Effective mass along ∇z from the ground state's density, in a hexagonal lattice with space group P3̄1c

In the infinite continuum, H = −∇² + (∇²√ρ)/√ρ has ground state √ρ, where

ρ = 1 − 0.35 C₁ − 0.25 C₂
C₁ = [sin x − sin y − sin(x − y)] sin z
C₂ = cos(2x − y + 2z) + cos(x − 2y − 2z) + cos(x + y − 2z)

The coordinates are the phases of the reciprocal basis vectors, in which ∇² = ∂x² + ∂x∂y + ∂y² + 0.25∂z². For small k along ∇z the lowest band is φ|k|². Bound φ = m/m*, which is also a mean-field condensate's superfluid fraction at this density.

Bounds are rounded outwards (lower ones down, upper ones up). Percentages come from the printed numbers.

For periodic u, the state √ρ exp(iκ(z + u)) has energy κ²J, where J = ⟨ρ|∇(z + u)|²⟩ is a mean over the cell. The best u is exact to order κ², so φ = min J/0.25. Subdividing the cell proves 0.11 ≤ ρ ≤ 2.66, so φ ≥ 0.11. By Cauchy–Schwarz, any conserved current also gives a lower bound. A uniform one gives φ ≥ 1/⟨1/ρ⟩ ≥ 0.78, and straight streamlines (Leggett) the mean of each line's harmonic mean, φ ≥ 0.79. At fixed z, ρ averages to 1, so no u(z) improves on φ ≤ 1.

Any u has a residual r = ∇·ρ∇(z + u), and correcting it would lower J by exactly ⟨r (−∇·ρ∇)⁻¹ r⟩. Replacing ρ there by its extremes puts the minimum between J − R/0.11 and J − R/2.66, where R = ⟨r (−∇²)⁻¹ r⟩. These 13 waves are needed, with −∇²f = tf:

wave | t | mean square
f₁ = [sin x − sin y − sin(x − y)] cos z | 1.25 | 3/4
f₂ = sin(2x − y + 2z) − sin(x − 2y − 2z) − sin(x + y − 2z) | 4 | 3/2
f₃ = sin 2z | 1 | 1/2
f₄ = [cos x + cos y + cos(x − y)] sin 2z | 2 | 3/4
f₅ = [sin x − sin y − sin(x − y)] cos 3z | 3.25 | 3/4
f₆ = sin(2x − y − 2z) − sin(x − 2y + 2z) − sin(x + y + 2z) | 4 | 3/2
f₇ = [sin 2x − sin 2y − sin(2x − 2y)] cos z | 4.25 | 3/4
f₈ = [cos 2x + cos 2y + cos(2x − 2y)] sin 2z | 5 | 3/4
f₉ = [sin 2x − sin 2y − sin(2x − 2y)] cos 3z | 6.25 | 3/4
f₁₀ = sin(2x − y − 4z) − sin(x − 2y + 4z) − sin(x + y + 4z) | 7 | 3/2
f₁₁ = sin(3x − 2y + z) − sin(3x − y + z) + sin(2x − 3y − z) − sin(2x + y − z) − sin(x − 3y − z) + sin(x + 2y − z) | 7.25 | 3
f₁₂ = sin(3x − 2y + 3z) − sin(3x − y + 3z) + sin(2x − 3y − 3z) − sin(2x + y − 3z) − sin(x − 3y − 3z) + sin(x + 2y − 3z) | 9.25 | 3
f₁₃ = sin(4x − 2y + 4z) − sin(2x − 4y − 4z) − sin(2x + 2y − 4z) | 16 | 3/2

∇z·∇C₁ = 0.25 f₁ and ∇z·∇C₂ = −0.5 f₂. So u = 0 has r = −0.0875 f₁ + 0.125 f₂ and R = 0.0875²×(3/4)/1.25 + 0.125²×(3/2)/4 ≈ 0.010453, giving 0.619 ≤ φ ≤ 0.985, which gains nothing from below. Next vary u in f₁ and f₂.

−∇·(C₁∇f₁) = (1/2) f₂ + (3/8) f₃ − (1/2) f₄ − (1/2) f₆ − (5/8) f₈
−∇·(C₂∇f₁) = −(3/8) f₁ + (1/8) f₅ − (3/8) f₇ − (7/8) f₉ − (9/16) f₁₁ − (13/16) f₁₂
−∇·(C₁∇f₂) = f₁ − (3/2) f₅ − (7/4) f₇ + (9/4) f₉ − (5/4) f₁₁ + (3/2) f₁₂
−∇·(C₂∇f₂) = −(7/2) f₁₀ + 4 f₁₃

With coefficients c₁ and c₂, J = 0.25 + 0.13125 c₁ − 0.375 c₂ + 1.0078125 c₁² − 0.525 c₁c₂ + 6 c₂². Near its minimum, u = −0.058 f₁ + 0.029 f₂ has J ≈ 0.24083 and
r = 0.0005875 f₁ − 0.00115 f₂ − 0.0076125 f₃ + 0.01015 f₄ − 0.0170375 f₅ + 0.01015 f₆ − 0.012325 f₇ + 0.0126875 f₈ + 0.035525 f₉ − 0.025375 f₁₀ − 0.00453125 f₁₁ + 0.02700625 f₁₂ + 0.029 f₁₃.
Then R ≈ 0.000838 (its largest parts being 28% from f₁₂, 18% from f₉ and 16% from f₁₀), so 0.932 ≤ φ ≤ 0.963. The best u has the symmetry of ∇z·∇ρ, and all such waves up to a cutoff give:

symmetrized waves in u | J/0.25 ≤ | φ ≥ | φ ≤ | width/(1 − φ) | time
8 with t ≤ 4 | 0.963 | 0.940 | 0.962 | 55% | 8 ms
18 with t ≤ 7.25 | 0.962 | 0.947 | 0.962 | 37% | 2 ms
44 with t ≤ 13.25 | 0.9602 | 0.9571 | 0.9601 | 7.4% | 9 ms
101 with t ≤ 25 | 0.95981 | 0.95915 | 0.95978 | 1.6% | 20 ms
228 with t ≤ 43 | 0.959706 | 0.959660 | 0.959704 | 0.11% | 9 ms
482 with t ≤ 70.25 | 0.9596973 | 0.9596929 | 0.9596971 | 0.010% | 73 ms

So 1.0419954 ≤ m*/m ≤ 1.0420000. Second order in ρ − 1 gives 1 − 0.010453/0.25, which is provably too low, by about 3.7% of 1 − φ. Along ∇x, φ lies in [0.9262, 0.9271], so that direction is heavier.

Changing the modulation gives:

ρ | second order | certified φ
1 − 0.175 C₁ − 0.125 C₂ | 0.9895 | [0.9900, 0.9901]
1 + 0.175 C₁ + 0.125 C₂ | 0.9895 | [0.9883, 0.9884]
1 − 0.25 C₂ | 0.9766 | [0.9753, 0.9754]
1 − 0.35 C₁ | 0.9816 | [0.9803, 0.9804]